Band gap of a local-pseudopotential model of the GaAs/GaSb (001) monolayer superlattice

The lattice is tetragonal (P4̄m2), with a = 4.17 Å and c/a = 1.4. In conventional axes, a primitive cell has As at (0, 0, 0), and Sb at (1/2, 1/2, 1/2), and Ga at (0, 1/2, 1/4) and (1/2, 0, 3/4). Reciprocal vectors G = (h, j, l) have integer entries, and a position τ has phase G·τ = 2π(hτ₁ + jτ₂ + lτ₃).

In eV, an electron has H = 8.65 |k + G|² + V, where |G|² = h² + j² + (la/c)², with no spin–orbit coupling and no cutoff on G. V(G) is the mean of w exp(−iG·τ) over the four atoms' positions τ. The model's form factors w vanish except at these G and their images under symmetry:

G | G² | w of As | w of Sb | w of Ga
(0, 0, 1) | 0.510 | −7.19 | −6.25 | −4.32
(1, 0, 0) | 1 | −5.49 | −4.93 | −3.1
(1, 0, 1) | 1.510 | −4.08 | −3.81 | −2.18
(1, 1, 0) | 2 | −2.94 | −2.91 | −1.56
(0, 0, 2) | 2.041 | −2.86 | −2.84 | −1.5
(1, 1, 1) | 2.510 | −2.01 | −2.09 | −0.92
(1, 0, 2) | 3.041 | −1.21 | −1.34 | −0.36
(2, 0, 0) | 4 | −0.17 | −0.33 | 0.35
(1, 1, 2) | 4.041 | −0.14 | −0.3 | 0.37
(2, 0, 1) | 4.510 | 0.22 | 0.06 | 0.61
(0, 0, 3) | 4.592 | 0.28 | 0.12 | 0.65
(2, 1, 0) | 5 | 0.52 | 0.38 | 0.81
(2, 1, 1) | 5.510 | 0.68 | 0.54 | 0.89
(1, 0, 3) | 5.592 | 0.68 | 0.55 | 0.88
(2, 0, 2) | 6.041 | 0.7 | 0.57 | 0.83
(1, 1, 3) | 6.592 | 0.65 | 0.55 | 0.72

The lowest eight bands Eₙ(k) are filled. Bound the gap Δ = min E₉(k) − max E₈(k) over the whole zone.

Bounds on V, |k| and the bands are rounded outwards (lower ones down, upper ones up), and scaled squared distances up. Unless stated otherwise, percentages and bounds on Δ come from the printed numbers.

Each species' structure factor gives the Fourier coefficients:

G | count | Σ exp(−iG·τ), As | Σ exp(−iG·τ), Sb | Σ exp(−iG·τ), Ga | V(G)
(0, 0, 1) | 2 | 1 | −1 | 0 | −0.235
(1, 0, 0) | 4 | 1 | −1 | 0 | −0.14
(1, 0, 1) | 8 | 1 | 1 | −2i | −1.973 + 1.09i
(1, 1, 0) | 4 | 1 | 1 | −2 | −0.683
(0, 0, 2) | 2 | 1 | 1 | −2 | −0.675
(1, 1, 1) | 8 | 1 | −1 | 0 | 0.02
(1, 0, 2) | 8 | 1 | −1 | 0 | 0.033
(2, 0, 0) | 4 | 1 | 1 | 2 | 0.05
(1, 1, 2) | 8 | 1 | 1 | 2 | 0.075
(2, 0, 1) | 8 | 1 | −1 | 0 | 0.04
(0, 0, 3) | 2 | 1 | −1 | 0 | 0.04
(2, 1, 0) | 8 | 1 | −1 | 0 | 0.035
(2, 1, 1) | 16 | 1 | 1 | 2i | 0.305 + 0.445i
(1, 0, 3) | 8 | 1 | 1 | 2i | 0.308 + 0.44i
(2, 0, 2) | 8 | 1 | 1 | −2 | −0.098
(1, 1, 3) | 8 | 1 | −1 | 0 | 0.025

With their counts, the sizes add up to about 39.0, and subdividing the cell proves V ≥ −17.1. Symmetry and time reversal leave 1/16 of the zone, a polyhedron with corners Γ = (0, 0, 0), Z = (0, 0, 1/2), X = (1/2, 0, 0), R = (1/2, 0, 1/2), M = (1/2, 1/2, 0) and A = (1/2, 1/2, 1/2). There |k| ≤ 0.793, so beyond a cutoff H ≥ d(G) = 8.65(|G| − 0.793)² − 17.1. Once every d exceeds 14, the Ritz matrix minus Σ V|G⟩⟨G|V/(d − 14) over omitted waves (Schur) is a lower matrix, whose levels below 14 eV are lower bounds. Where a coarse search puts the edges, the two matrices give:

waves | next G² | least d | E₈ at Γ | E₉ at Γ
59 | 5 | 1 | ≤ 8.43, no lower bound | ≤ 9.20, no lower bound
123 | 8 | 19 | [7.79, 8.05] | [8.61, 8.85]
253 | 12.59 | 49 | [7.987, 7.999] | [8.7998, 8.8094]
479 | 18.37 | 88 | [7.99422, 7.99437] | [8.80548, 8.80570]

With 479 waves, the main points of the zone have these levels.

k | levels for V = 0 | lower bands, roughly | E₈ | E₉
Γ | 0, 4.41 (×2), 8.65 (×4), 13.06 (×8) | −3.7, −1.7, 2.3, 5.7, 5.7, 7.9, 8.0 | [7.99, 8.00] | [8.80, 8.81]
Z | 1.10 (×2), 9.75 (×8) | −3.4, −2.4, 4.1, 4.8, 6.1, 6.1, 7.1 | [7.11, 7.12] | [10.12, 10.13]
X | 2.16 (×2), 6.58 (×4), 10.81 (×4) | −2.9, −1.9, 3.0, 3.3, 5.2, 5.6, 6.4 | [7.49, 7.50] | [10.75, 10.76]
R | 3.27 (×4), 11.92 (×8) | −2.8, −1.8, 2.3, 2.5, 6.4, 6.9, 7.3 | [7.58, 7.59] | [9.37, 9.38]
M | 4.33 (×4), 8.74 (×8) | −2.4, −1.3, 2.2, 2.2, 5.4, 5.9, 5.9 | [6.42, 6.43] | [9.67, 9.69]
A | 5.43 (×8), 14.25 (×8) | −2.4, −1.3, 2.4, 2.4, 4.9, 5.2, 5.2 | [5.77, 5.78] | [12.65, 12.66]

In between, H(k) − 8.65|k|² is affine in k. So on a tetrahedron, the top Ritz value in the centre's eight valence states is convex, and its corner values bound E₈ from above. For E₉, add to the lower matrix a large multiple of the projector on the centre's eight lowest states. That has rank eight, so the least eigenvalue μ is still at most E₉. For any point c, μ − 8.65|k − c|² is concave in k, so its least value at the corners bounds the whole cell. With rounded entries, twelve tetrahedra give E₉ ≥ 8.31:

corners (worst 6 cells) | μ there | c | 8.65 × squared distance to c | least difference
(1/4, 1/4, 1/4), Z, R, (1/4, 1/4, 1/2) | 10.58, 9.07, 8.70, 10.68 | (0.29, 0, 0.5) | 0.84, 0.73, 0.39, 0.56 | 8.31
(1/4, 1/4, 1/4), X, M, A | 11.05, 8.98, 8.80, 9.90 | (0.5, 0.27, 0) | 0.82, 0.64, 0.46, 1.57 | 8.33
Γ, X, (1/4, 0, 1/4), (1/4, 1/4, 1/4) | 8.36, 10.46, 9.50, 10.41 | (0.01, 0, 0) | 0.01, 2.08, 0.78, 1.32 | 8.35
Γ, (1/4, 0, 0), (1/4, 1/4, 0), (1/4, 1/4, 1/4) | 8.41, 9.54, 10.28, 10.77 | Γ | 0, 0.55, 1.09, 1.36 | 8.41
(1/4, 1/4, 0), X, M, (1/4, 1/4, 1/4) | 10.14, 9.41, 8.76, 10.43 | (0.5, 0.33, 0) | 0.60, 0.95, 0.25, 0.88 | 8.46
(1/4, 1/4, 1/4), X, R, A | 11.01, 9.39, 8.60, 9.80 | (0.5, 0.11, 0.43) | 0.86, 0.93, 0.13, 1.34 | 8.46

Conversely, E₈ ≥ 7.99422 at Γ and E₉ ≤ 8.80570 there too, so Δ ≤ 0.81148. The slack is the distance to that, as a share of its size. Now bisect the worst cell repeatedly, each half keeping its parent's bound if that is better. Here the corner values and distances aren't rounded.

tetrahedra | max E₈ ≤ | min E₉ ≥ | Δ ≥ | slack | time
3 + 3 | 11.19 | 6.44 | −4.75 | 685% | 1.5 s
12 + 12 | 9.28 | 8.33 | −0.95 | 217% | 9.1 s
50 + 50 | 8.46 | 8.69 | 0.23 | 72% | 38 s
200 + 200 | 8.090 | 8.805 | 0.715 | 12% | 160 s

So 0.715 ≤ Δ ≤ 0.81148 eV in this model. Before rounding, the cutoff's uncertainty in the two levels behind the upper bound makes up under 1% of this interval. Discarding the cells whose bounds rule them out puts the minimum within 0.0028 of Γ, up to symmetry. The direct gap at Γ is at most 8.8057 − 7.99422 = 0.81148, and so within 0.09648 of Δ.

Measured from E₈ at Γ, band 9 at three of these points depends on the six shells with the largest sums of |V(G)|² as follows.

w set to 0 at | Γ | R | M
no shell | [0.80, 0.82] | [1.37, 1.39] | [1.67, 1.70]
G² = 0.510 | [0.88, 0.89] | [1.47, 1.48] | [1.69, 1.70]
G² = 1.510 | [1.48, 1.49] | [0.76, 0.77] | [−2.18, −2.17]
G² = 2 | [0.58, 0.59] | [0.72, 0.73] | [1.20, 1.22]
G² = 2.041 | [0.63, 0.65] | [1.03, 1.04] | [1.34, 1.35]
G² = 5.510 | [0.00, 0.01] | [−0.11, −0.10] | [0.74, 0.75]
G² = 5.592 | [0.47, 0.48] | [0.84, 0.85] | [1.21, 1.22]